A moment hierarchy for spins 1 on a polyhedron of 20 triangles and 4 quadrilaterals

All 16 sites have spin s = 1. H = Σ J Sᵢ·Sⱼ over 38 bonds:
J = 1 on the path 1–2–…–16, 1–4, 1–5, 2–6, 3–6, 3–9, 3–10, 4–8, 4–9, 5–7, 5–8, 6–10, 7–10, 7–14, 7–15, 8–12, 8–14, 9–11, 9–12, 10–15, 11–15, 11–16, 12–14, 13–16
It has 4.3×10⁷ states and 8 site symmetries. Enclose its ground-state energy E₀.

Bounds are rounded outwards (lower ones down, upper ones up). Gaps and percentages come from the printed bounds.

Luttinger–Tisza. As a matrix, J + diag(μ) ⪰ 0 for μ = 2.79 on {1,2,13,16}, 2.24 on {3,4,5,6,11,12,14,15}, 1.79 on {7,9} and 3.58 on {8,10}. Then H + ½Σ μSᵢ² is a sum of squares, and E₀ ≥ −½Σ μ s(s+1) = −½(4×2.79×2 + 8×2.24×2 + 2×1.79×2 + 2×3.58×2) ≥ −39.820. With s² instead, unentangled states have ⟨H⟩ ≥ −19.910.

Or split H into solvable pieces and their symmetry images, and add up the minima. S(A) sums the spins on the sites A:
  0.5 S(1,3)·S(2,4) ≥ −0.5×2×(2 + 1) = −3; likewise S(1,6)·S(2,5), S(11,13)·S(12,16) and S(13,15)·S(14,16)
  0.25 S(1,4,5)² ≥ 0; likewise S(2,3,6)², S(11,15,16)² and S(12,13,14)²
  0.25 S(3,4,9)² ≥ 0; likewise S(5,6,7)², S(7,14,15)² and S(9,11,12)²
  0.25 S(3,6,10)² ≥ 0; likewise S(4,5,8)², S(8,12,14)² and S(10,11,15)²
  0.25 S(3,9,10)² ≥ 0 [8 images]
Pairs in several pieces get their full J: 2×0.5 = 1 on 1–2, 1–4, 3–4, 3–6, 3–9, 3–10, 7–8 (and pairs equivalent by symmetry). Subtract the squares' s(s+1) terms, 15×2 = 30. So E₀ ≥ −4×3 − 30 = −42. Luttinger–Tisza's optimum would make 0.5 S(1,3)·S(2,4) ≈ −3.39, below its minimum.

Singlets on 1–5, 2–6, 3–10, 4–9, 7–15, 8–14, 11–16, 12–13 give E₀ ≤ −8×2 = −16.

Matrix-product states of spin 0 keeping 10, 30, 100 and 300 multiplets (6 s) certify E₀ ≤ −26.257, −26.771, −26.832 and −26.833. From below, minimize ⟨H⟩ over moments that obey ⟨O†O⟩ ≥ 0 for O in a growing span of operators, and two commutator conditions that any ground state meets. Quadratics are Sᵢ·Sⱼ, Sᵢ×Sⱼ and the symmetric traceless tensors SᵢᵃSⱼᵇ (also with i = j). Gaps are relative to the best trial energy, −26.833:
  the identity and the 16 spins, which is Luttinger–Tisza with the best μ (24 moments, <0.1 s): E₀ ≥ −39.778, gap 48%
  + quadratics on the 38 bonds (371 moments, 0.2 s): E₀ ≥ −28.296, gap 5.5%
  + quadratics on 92 pairs within distance 2 (944 moments, 1 s): E₀ ≥ −27.888, gap 3.9%
  + quadratics on all 120 pairs (1038 moments, 3 s): E₀ ≥ −27.876, gap 3.9%
  + ⟨[H, Sᵢ·Sⱼ×Sₖ]⟩ = 0 (1038 moments, 2 s): E₀ ≥ −27.831, gap 3.7%
  + ⟨[O†, [H, O]]⟩ ≥ 0 (1038 moments, 10 s): E₀ ≥ −27.636, gap 3.0%
So −1.7273 ≤ E₀/16 ≤ −1.6770. Entanglement gains at least −19.91 + 26.833 = 6.923, and the enclosure's width, 0.803, is 12% of that.

The quadratics gain 11.902 in reaching −27.876. That bound falls to −29.001 (9% of the gain lost) without Sᵢ·Sⱼ, falls to −33.398 (46% of the gain lost) without Sᵢ×Sⱼ and falls to −27.879 (under 1% of the gain lost) without the tensors.

Uncertified mean ⟨Sᵢ·Sⱼ⟩ in the last relaxation (trial state in brackets), for 52 of the 120 pairs:
  distance 1: −1.361 (−1.319) on 2 pairs like 1–2, −1.097 (−1.147) on 8 pairs like 1–4, −1.081 (−1.072) on 4 pairs like 3–4, 0.270 (0.545) on 4 pairs like 3–6, −0.542 (−0.519) on 8 pairs like 3–9, −0.897 (−0.975) on 8 pairs like 3–10, −0.346 (−0.240) on 4 pairs like 7–8
  distance 2: 0.774 (0.816) on 8 pairs like 1–3
  distance 3: −0.799 (−0.818) on 4 pairs like 1–10
  distance 4: 0.637 (0.693) on 2 pairs like 1–13
The pieces' gap of 57% arises as the trial state's unrounded correlations give 0.5 S(1,3)·S(2,4) ≈ −2.34 against −3, 0.25 S(1,4,5)² ≈ 0.63 against 0, 0.25 S(3,4,9)² ≈ 0.44 against 0, 0.25 S(3,6,10)² ≈ 0.80 against 0 and 0.25 S(3,9,10)² ≈ 0.63 against 0.

With ⟨H⟩ at most the trial energy, quadratics and commutators certify that in any ground state ⟨Sᵢ·Sⱼ⟩, averaged over the 4 pairs like 3–6, is in [−0.649, 0.825], which leaves its sign open. Likewise S(S+1) ≤ 4.2, so the total spin is at most 1.